The third electron miniband of a GaAs/AlGaAs superlattice with six layers in 23.5 nm

At zero in-plane momentum, an electron's envelope u(z) has H = −(d/dz) p (d/dz) + V, with p = (38.1/m) meV nm² for a relative mass m. These model layers repeat without end:

layer | material | d (nm) | V (meV) | m
1 | Al0.2Ga0.8As | 3 | 165 | 0.084
2 | GaAs | 6 | 0 | 0.067
3 | Al0.1Ga0.9As | 3 | 85 | 0.075
4 | Al0.2Ga0.8As | 3.5 | 165 | 0.084
5 | GaAs | 4 | 0 | 0.067
6 | Al0.1Ga0.9As | 4 | 85 | 0.075

Enclose miniband 3 for all Bloch vectors, in meV.

All bounds are rounded outwards (lower ones down, upper ones up). Widths, gaps and percentages come from the printed bounds.

A free (Neumann) cut lets u jump, so it can only lower the levels. A hard (Dirichlet) one forces u = 0, and can only raise them. Neither leaves any dependence on the Bloch vector. Cutting all six interfaces leaves boxes with levels V + p(jπ/d)², from j = 0 if free and j = 1 if hard. Here p ≈ 453.57, 568.7, 508.0, 453.57, 568.7, 508.0 and pπ²/d² ≈ 497.4, 155.9, 557.1, 365.4, 350.8, 313.4. Rounded outwards, the free levels start 0, 0, 85, 85 and the hard ones 156, 351, 399, 531.

Cutting through the middles of layers 1 and 4 leaves two wells.

between layers | lowest free levels ≥ | lowest hard levels ≤
1 and 4 | 40.2, 134.0, 229.3 | 53.5, 189.5, 360.2
4 and 1 | 58.1, 150.1 | 75.9, 223.3

Sorted, these put miniband 3 in [134.0, 189.5] and miniband 4 above 150.1, which doesn't separate them.

Each level is certified by a count. A layer's solution with end values u and w gives ⟨H − E⟩ = a(u² + w²) − 2buw, where q = √(|E − V|/p), a = pq cot qd and b = pq/sin qd (hyperbolic if E < V). Adding these forms gives an exact Schur complement, a cyclic matrix in which neighbouring interfaces couple by −b (the last by +b if u is antiperiodic). So the levels below E number Σ ⌊qd/π⌋, over layers with E > V, plus that matrix's negative pivots (Wittrick–Williams).

By Floquet theory the bottom of miniband 3 is the third periodic level. At E = 140.8, with p and q unrounded in the later columns:

layer | E − V | q | qd | a | b
1 | −24.2 | 0.2310 | 0.693 | 174.65 | 139.74
2 | 140.8 | 0.4976 | 2.986 | −1798.87 | 1820.99
3 | 55.8 | 0.3314 | 0.994 | 109.47 | 200.82
4 | −24.2 | 0.2310 | 0.808 | 156.67 | 116.48
5 | 140.8 | 0.4976 | 1.990 | −126.22 | 309.84
6 | 55.8 | 0.3314 | 1.326 | 42.11 | 173.55

From the interface before layer 1, the diagonal is 216.76, −1624.22, −1689.40, 266.14, 30.45, −84.11 and the corner entry −173.55. These rounded entries have pivots 217, −1714, 245, 101, −103, 12.6, of the same signs as the exact ones, so the count is 0 + 2 = 2 and the bottom is above 140.8.

The top of miniband 3 is the third antiperiodic level. At E = 156:

layer | E − V | q | qd | a | b
1 | −9 | 0.1409 | 0.423 | 160.09 | 146.78
2 | 156 | 0.5238 | 3.143 | 297042.98 | −297043.13
3 | 71 | 0.3738 | 1.122 | 91.56 | 210.84
4 | −9 | 0.1409 | 0.493 | 139.93 | 124.49
5 | 156 | 0.5238 | 2.095 | −172.23 | 344.05
6 | 71 | 0.3738 | 1.495 | 14.35 | 190.46

From the interface before layer 1, the diagonal is 174.44, 297203.07, 297134.54, 231.49, −32.30, −157.88 and the corner entry 190.46. These rounded entries have pivots 174, 297080, 128, −116, 101, −2.8, of the same signs as the exact ones, so the count is 1 + 2 = 3 and the top is below 156.

Bisecting on the same count gives the levels for each choice of cut:

cut at | bottom ≥ | top ≤ | excess over the last row's width | time
every interface | 85 | 399 | 1981% | –
every barrier | 134.0 | 189.5 | 268% | 0.4 s
middle of layer 1 only | 140.5 | 167.0 | 76% | 84 ms on average
middle of layer 2 only | 68.1 | 161.7 | 520% | –
middle of layer 3 only | 140.8 | 172.1 | 107% | –
middle of layer 4 only | 138.1 | 158.0 | 32% | –
middle of layer 5 only | 79.3 | 167.7 | 486% | –
middle of layer 6 only | 130.9 | 156.4 | 69% | –
no cut | 140.89 | 155.98 | – | 86 ms

The free cut in layer 4 loses about 2.8 at the bottom. Adding γu² just after it and subtracting γu² just before it changes nothing in the uncut crystal, but makes the bound 140.17 at γ = −34, 140.89 at γ = −69 and 136.77 at γ = −140 meV nm. These γ are chosen from the uncut crystal's edge state, as about half, once and twice its p(du/dz)/u ≈ −68.9 there.

With no cut, the bottom is also at most 140.90 and the top at least 155.97, so the width lies in [15.07, 15.09]. Miniband 2 ends in [67.79, 67.80], so the gap below lies in [73.09, 73.11]. Miniband 4 starts in [175.00, 175.01], so the gap above lies in [19.02, 19.04].